Replacing the long-range repulsion in a 12-dot piece of the triangular lattice by a short-range lower bound

The dots, with one orbital each, lie on a triangular grid:

   1
 2   3   4   5   6   7
       8       9  10
        11  12

The 17 nearest-neighbour bonds are 1–2–…–7, 9–10, 11–12, 1–3, 3–8, 4–8, 5–9, 6–9, 6–10, 7–10, 8–11 and 9–12. The Hamiltonian is H = −t Σ hᵢⱼ + U Σ nᵢ↑nᵢ↓ + Σ Vᵢⱼnᵢnⱼ, where hᵢⱼ = Σσ (c†ᵢσ cⱼσ + h.c.) hops along a bond. Here t = 1 and U = 12, so energies are in units of t. The last sum has each pair of dots once. At r spacings apart, Vᵢⱼ is 3/r rounded to 0.01.

E₀ is the lowest energy of this finite extended Hubbard model with four electrons. How much of the repulsion can a short-range model keep, while staying below it as an operator?

Bounds are rounded outwards (lower ones down, upper ones up), and the uniform repulsion W is rounded down. Errors come from the printed numbers.

Up to one-body terms the repulsion is ½Σᵢⱼ Vᵢⱼnᵢnⱼ, with Vᵢᵢ = U. Some of its rows are:
dot 1: 12.00, 3.00, 3.00, 1.73, 1.13, 0.83, 0.65, 1.50, 0.87, 0.69, 1.00, 0.83
dot 2: 3.00, 12.00, 3.00, 1.50, 1.00, 0.75, 0.60, 1.73, 0.83, 0.65, 1.13, 0.87
dot 3: 3.00, 3.00, 12.00, 3.00, 1.50, 1.00, 0.75, 3.00, 1.13, 0.83, 1.50, 1.13
dot 4: 1.73, 1.50, 3.00, 12.00, 3.00, 1.50, 1.00, 3.00, 1.73, 1.13, 1.73, 1.50
dot 5: 1.13, 1.00, 1.50, 3.00, 12.00, 3.00, 1.50, 1.73, 3.00, 1.73, 1.50, 1.73
dot 6: 0.83, 0.75, 1.00, 1.50, 3.00, 12.00, 3.00, 1.13, 3.00, 3.00, 1.13, 1.50

Put xᵢ = nᵢ − ρᵢ, with ρ = (0.42, 0.42, 0.33, 0.2, 0.22, 0.39, 0.45, 0.36, 0.37, 0.39, 0.27, 0.18) rounded from the density of H's numerical ground state and adjusted so that Σxᵢ = 0; all eigenvalues below are on such neutral vectors. If V − W is positive semidefinite on them, dropping ½x·(V − W)x can only lower the energy. This is Onsager's argument, and it leaves the repulsion W and a one-body potential. The simpler model's ground state, tried in the full H, also gives an upper bound. A uniform on-site W can be as large as V's least eigenvalue, 7.867, whose charge pattern is (0.02, −0.07, 0.08, −0.40, 0.46, −0.09, −0.09, 0.28, −0.50, 0.27, −0.29, 0.34). With W = 7.86, the dropped term's mean in H's numerical ground state is spread over V's eigenvectors as follows.

eigenvalue v | ⟨x²⟩ along it | ½(v − 7.86)⟨x²⟩
7.867 | 0.2772 | 0.001
8.025 | 0.2984 | 0.025
8.222 | 0.3479 | 0.063
8.595 | 0.2942 | 0.108
8.897 | 0.3448 | 0.179
9.143 | 0.3206 | 0.206
9.448 | 0.2790 | 0.222
10.832 | 0.1862 | 0.277
11.798 | 0.1619 | 0.319
13.414 | 0.1170 | 0.325
17.251 | 0.0381 | 0.179

A small semidefinite program then chooses, for each of three ranges, a W that is positive semidefinite on neutral vectors and makes that mean nearly least, and V − W ⪰ 0 is checked exactly after rounding. The longest-ranged W is not shown. The table has each entry where some W isn't 0.

dot or pair | V | W on-site | W up to one bond
1 | 12.00 | 8.83 | 10.61
2 | 12.00 | 8.91 | 10.69
3 | 12.00 | 7.97 | 9.99
4 | 12.00 | 7.70 | 9.19
5 | 12.00 | 7.66 | 9.66
6 | 12.00 | 8.23 | 10.26
7 | 12.00 | 8.50 | 10.70
8 | 12.00 | 7.85 | 9.12
9 | 12.00 | 7.26 | 9.10
10 | 12.00 | 8.55 | 10.16
11 | 12.00 | 7.99 | 10.24
12 | 12.00 | 8.00 | 9.65
1–2 | 3.00 | 0 | 1.82
1–3 | 3.00 | 0 | 1.50
2–3 | 3.00 | 0 | 1.49
3–4 | 3.00 | 0 | 0.87
3–8 | 3.00 | 0 | 0.78
4–5 | 3.00 | 0 | 0.94
4–8 | 3.00 | 0 | 0.68
5–6 | 3.00 | 0 | 1.13
5–9 | 3.00 | 0 | 0.71
6–7 | 3.00 | 0 | 1.61
6–9 | 3.00 | 0 | 0.88
6–10 | 3.00 | 0 | 1.35
7–10 | 3.00 | 0 | 1.59
8–11 | 3.00 | 0 | 0.94
9–10 | 3.00 | 0 | 0.82
9–12 | 3.00 | 0 | 0.70
11–12 | 3.00 | 0 | 1.31

Each interacting model's energy is certified by Cholesky factorization in every spin sector, in about 3.0 s. The best determinant found, which breaks spin symmetry with |n↑ − n↓| up to 0.55, gives −0.045, which is 0.851 above the last row's upper bound. Errors are measured from that bound, as shares of this correlation energy.

W | largest eigenvalue of V − W | dropped term's mean in H's state | Σ⟨nᵢ↑nᵢ↓⟩ in the simpler model | E₀ ≥ | E₀ ≤ | lower bound's error
none (Hartree) | 17.25 | 12.377 | 0.63 | −15.460 | 8.289 | 1711%
uniform on-site | 9.39 | 1.904 | 0.06 | −2.986 | −0.631 | 246%
on-site | 8.99 | 1.503 | 0.06 | −2.586 | −0.628 | 199%
up to one bond | 4.10 | 0.380 | 0.05 | −1.296 | −0.874 | 47%
up to two bonds | 1.50 | 0.138 | 0.05 | −1.038 | −0.892 | 17%
all of V | 0.00 | 0.000 | 0.05 | −0.897 | −0.896 | –

Cutting V off in the fluctuations x, while keeping the one-body potential, isn't safe. Taking U alone or U and the bonds' Vᵢⱼ as W leaves least eigenvalues of −4.13 and −4.20 in V − W, and gives energies of about 2.552 and −0.634, both above E₀.